Is there a gap in a qubit chain with the moves 001 ↔ 010 and 011 ↔ 101?

Each site of an infinite chain has the states |0⟩, |1⟩, and H = Σhᵢ, where hᵢ acts on 3 consecutive sites as 3P₁ + P₂ + P₃, with orthogonal projectors on
P₁: 2|001⟩ − |010⟩
P₂: 2|011⟩ − 3|101⟩
P₃: |100⟩
Bound Δ, the infimum of the positive spectrum over all finite defects and domain walls between zero-energy states.

All bounds are rounded outwards (lower ones down, upper ones up). The percentage width comes from the printed bounds, as does the percentage after “at least”, which is rounded down.

The moves conserve the count N(1). Up to period 3, the repeating patterns on which no term acts are 0 and 1.

Upper bounds. H maps a finite defect in such patterns only to other shapes and positions of it, and any positive level among these is at least Δ (z is the Bloch phase per step, tried at ±1). A search of hundreds of defects for low levels gave these examples:
- …000 1 000… only hops, in steps of 1. On it 5H = 20 − 6z − 6z⁻¹. At z = 1 this is 8/5.
- …111 000… cannot move. On it H = 1.
- …111 0 111… only hops, in steps of 1. On it 13H = 13 − 6z − 6z⁻¹. At z = 1 this is 1/13.

On 4 sites, h₁+h₂ splits the strings on which it acts into connected classes:
0001 0010 0100: [[12,−6,0], [−6,15,−6], [0,−6,8]]/5, characteristic polynomial 25x³ − 175x² + 324x − 144, eigenvalues 0.654, 2.05, 4.29
0011 0101: [[176,−108], [−108,84]]/65, characteristic polynomial 65x² − 260x + 48, eigenvalues 0.194, 3.81
0110 1001 1010: [[20,0,−30], [0,221,−78], [−30,−78,84]]/65, characteristic polynomial (x − 1)(65x² − 260x + 12), eigenvalues 0.0467, 1, 3.95
0111 1011 1101: [[4,−6,0], [−6,13,−6], [0,−6,9]]/13, eigenvalues 0, 7/13, 19/13
1000 (and 1 more with this spectrum): 1

On 5 sites, h₁+h₂+h₃ has these lowest classes:
00001 00010 00100 01000: [[12,−6,0,0], [−6,15,−6,0], [0,−6,20,−6], [0,0,−6,8]]/5, characteristic polynomial 25x⁴ − 275x³ + 988x² − 1332x + 576, eigenvalues 0.860, 1.50, 3.40, 5.23
00011 00101 00110 01001 01010: [[176,−108,0,0,0], [−108,240,0,−78,0], [0,0,176,0,−108], [0,−78,0,260,−78], [0,0,−108,−78,123]]/65, eigenvalues 0.285, 1.32, 3.29, 4.36, …
00111 01011 01101 10011 10101: [[176,−108,0,0,0], [−108,104,−30,0,0], [0,−30,65,0,−30], [0,0,0,241,−108], [0,0,−30,−108,129]]/65, eigenvalues 0.170, 0.735, 1.43, 3.93, …
01100 10001 10010 10100: [[85,0,0,−30], [0,221,−78,0], [0,−78,260,−78], [−30,0,−78,149]]/65, characteristic polynomial (x − 1)(325x³ − 3250x² + 9797x − 8924), eigenvalues 1, 1.74, 2.99, 5.27
01110 10110 11001 11010: [[20,−30,0,0], [−30,65,0,−30], [0,0,221,−78], [0,−30,−78,84]]/65, characteristic polynomial 845x⁴ − 5070x³ + 7581x² − 2972x + 48, eigenvalues 0.0169, 0.594, 1.43, 3.96
01111 10111 11011 11101: [[4,−6,0,0], [−6,13,−6,0], [0,−6,13,−6], [0,0,−6,9]]/13, characteristic polynomial x(x − 1)(169x² − 338x + 97), eigenvalues 0, (13 − 6√2)/13, 1, (13 + 6√2)/13

A short certificate, checked exactly, is M = 0.22{h₁,h₂} + 0.53{h₂,h₃} + 0.25{h₃,h₄} + 0.6{h₁,h₃} + 0.4{h₂,h₄} + {h₁,h₄} + ΣᵢΣ_P aᵢ(P) g(P) Pᵢ ≥ 0, where h = Σg(P) P:
projector | g | a₁, a₂, a₃, a₄ | g − Σa
P₁ | 3 | 0.5, 0.75, 0.75, 0.93 | 0.07
P₂ | 1 | 0.1, 0.35, 0.35, 0.13 | 0.07
P₃ | 1 | 0.6, 0.1, 0.22, 0.01 | 0.07
The anticommutators have total weight 1 at each distance up to 3, as in H², and farther terms commute and have products ≥ 0. So the translates of M add up to at most H² − 0.07H, and Δ ≥ 0.07.

Lower bounds. Let εₘ be the least nonzero level of m consecutive terms with open ends. Terms more than 2 apart commute, so their products are ≥ 0, and ‖h‖ ≤ 3. Squaring the block and adding its translates, as Knabe did, then gives Δ ≥ (mεₘ − 2² × 3)/(m − 2), which no length below makes positive. More flexibly, a semidefinite program makes Σᵢⱼhᵢhⱼ/(m − |i − j|) − γΣhᵢ/m + Y⊗1 − 1⊗Y ≥ 0 on the block, where Y acts on the excited states of m − 1 terms, within each class of strings that they connect. Over all translates Y cancels and only distant products are missing, so H² ≥ γH and Δ ≥ γ.
m | largest matrix | εₘ ≥ | in the class of | unknowns in Y | γ | seconds
3 | 5 | 0.0168 | 01110 | 20 | 0.0769230 | 0.04
4 | 9 | 0.00670 | 011110 | – | not run | <0.01
5 | 14 | 0.00280 | 0111110 | – | not run | 0.01
6 | 28 | 0.00120 | 01111110 | – | not run | 0.02
7 | 48 | 0.000527 | 011111110 | – | not run | 0.03
8 | 90 | 0.000232 | 0111111110 | – | not run | 0.06
9 | 165 | 0.000102 | 01111111110 | – | not run | 0.2

What mattered at m = 3. Each version of that inequality is limited by a worst block state (uncertified), whose products at distance 0, 1, … add up to about the best γ, in units of its energy. With Y = 0 it has 41, 33, 26% of its energy on successive terms, whereas Y forces equal shares.
version | % of its energy in the leading parts of h | products by distance | γ
Y = 0 | P₁: 73, P₂: 21, P₃: 6 | 2.460, −1.267, −2.432 | none
full | P₂: 100 | 1.0000, −0.9231, ≈0 | 0.0769230

So 0.0769230 ≤ Δ ≤ 1/13, a width of under 0.001% of the upper bound. The level ε₉ ≤ 0.000103, with ≈0, <1, <1, 1, 2, 3, 8, 66, 20% of its energy on successive terms, lies at least 99% below Δ: the ends put it inside the bulk gap.